Lower bounds from spin-reflection positivity for a ring of 10 sites in the extended Hubbard model

The 10 sites have one orbital each, and the 10 bonds are 1–2–…–10 and 1–10. The Hamiltonian is H = −t Σ hᵢⱼ + U Σ nᵢ↑nᵢ↓ + V Σ (nᵢ − 1)(nⱼ − 1), where hᵢⱼ = Σσ (c†ᵢσ cⱼσ + h.c.) hops along a bond. Here t = 1, U = 12 and V = 1.5 on the bonds, so energies are in units of t.

E(M) is the lowest energy of this finite lattice model with 10 electrons and Sᶻ = M, that is, with total spin at least M. We certify these energies and the spin gap.

Bounds are rounded outwards (lower ones down, upper ones up, after a tiny safety margin that can shift even round values), unless marked ≈. Differences and percentages come from the printed numbers.

Sites 1, 3, 5, 7 and 9 form one sublattice, against five in the other, and we start from half the difference, M = 0. Exchange particles and holes for the down spins, with a sign on one sublattice. A state becomes a 252×252 matrix W, indexed by the occupations a of five up electrons and b of five down holes. H acts as L(W) = TW + WT + D∘W, where T is the spinless hopping, ∘ multiplies entries, and D(a, b) = ½Σᵢⱼ Vᵢⱼ(aᵢ − bᵢ)(aⱼ − bⱼ) with Vᵢᵢ = 12. Moving one electron from site 1 to 2 costs D = 12 − 1.5 = 10.5. The matrix V has no eigenvalue below 8.99, so the cross term −a·Vb is minus a Gram matrix.

Replacing a Hermitian W by |W| can't raise that term and changes no other, so some lowest state has W₀ ⪰ 0 (Lieb). If W ≻ 0 and L(W) ⪰ eW, then E(0) tr(W₀W) = tr(W₀L(W)) ≥ e tr(W₀W). This matrix form of Barta's bound needs only 252×252 factorizations for 63,504 amplitudes. The one-electron levels are ±2, ±1.618 (twice) and ±0.618 (twice). W = 1 has L(W) = 2T, so the lowest five give e ≈ 2×(−6.472) = −12.944. The best determinant found gives −1.88512 and a converged Lanczos vector −2.57450. Errors below are measured from the latter, as shares of the correlation energy between the two, 0.68938.

The matrix exp(−βT) is a projected spin-density-wave state, and multiplying its entries by exp(−gD), a Jastrow factor, keeps it positive. With tr W² = 1 and δ = 10⁻⁷ added to the diagonal, the largest e and the Rayleigh quotient bracket E(0) (a dash is below −100):

β | g = 0 | g = 0.05 | g = 0.1 | g = 0.2 | g = 0.3
0.07 | [−8.7, −1.2] | [−10.3, −0.8] | [−11.4, −0.5] | [−12.4, −0.1] | [−13, 0.0]
0.15 | [−4.7, −1.99] | [−7.6, −1.5] | [−9.6, −1.0] | [−11.7, −0.3] | [−12.6, −0.1]
0.2 | [−5.4, −2.08] | [−6.1, −1.80] | [−8.6, −1.2] | [−11.3, −0.5] | [−12.4, −0.1]
0.4 | [−39, −0.3] | [−7.0, −2.11] | [−5.1, −1.99] | [−9.8, −0.9] | [−11.8, −0.3]
0.7 | [–, 4.4] | [−23, −0.8] | [−4.4, −2.29] | [−7.9, −1.4] | [−11.1, −0.5]
1.5 | [–, 11.6] | [−48, 3.3] | [−14, −1.1] | [−7.3, −1.94] | [−10.0, −0.8]

The best lower bound here, at β = 0.7 and g = 0.1, errs by 265%, and the best upper bound, at the same point, by 41%. Lanczos vectors grown from W = 1 needn't be positive, so δ is tuned for their lower bounds.

steps | least eigenvalue of W | δ | E(0) ≥ | error | E(0) ≤ | error
4 | 0.01 | 0.03 | −4.18 | 233% | −2.121 | 66%
8 | −0.02 | 0.1 | −6.12 | 514% | −2.470 | 15%
12 | −0.004 | 0.03 | −5.99 | 495% | −2.540 | 5.0%
16 | −0.002 | 0.01 | −5.00 | 352% | −2.5649 | 1.4%
24 | 10⁻⁴ | 0.003 | −4.29 | 249% | −2.57429 | 0.030%
32 | 3×10⁻⁴ | 3×10⁻⁴ | −2.79 | 31% | −2.57449 | 0.0015%

After 82 Lanczos steps, W's eigenvalues begin 0.392, 0.375, 0.194, 0.175 and 0.168. With δ = 10⁻⁹ it proves −2.57451 ≤ E(0) ≤ −2.57450, in 0.2 s. Other sectors go the same way.

M | size of W | free electrons | E(M) ≥ | E(M) ≤ | E(M) − E(M − 1)
0 | 252 | −12.944 | −2.5746 | −2.5745 | –
1 | 210 | −11.708 | −2.4198 | −2.4197 | [0.1547, 0.1549]
2 | 120 | −10.472 | −2.0100 | −2.0099 | [0.4097, 0.4099]
3 | 45 | −7.236 | −1.4232 | −1.4231 | [0.5867, 0.5869]
4 | 10 | −4.000 | −0.7333 | −0.7332 | [0.6898, 0.6900]
5 | 1 | 0.000 | 0.0000 | 0.0000 | [0.7332, 0.7333]

So the ground state is a singlet, and the lowest state of higher spin is 0.1547 to 0.1549 above it, against 1.236 for free electrons.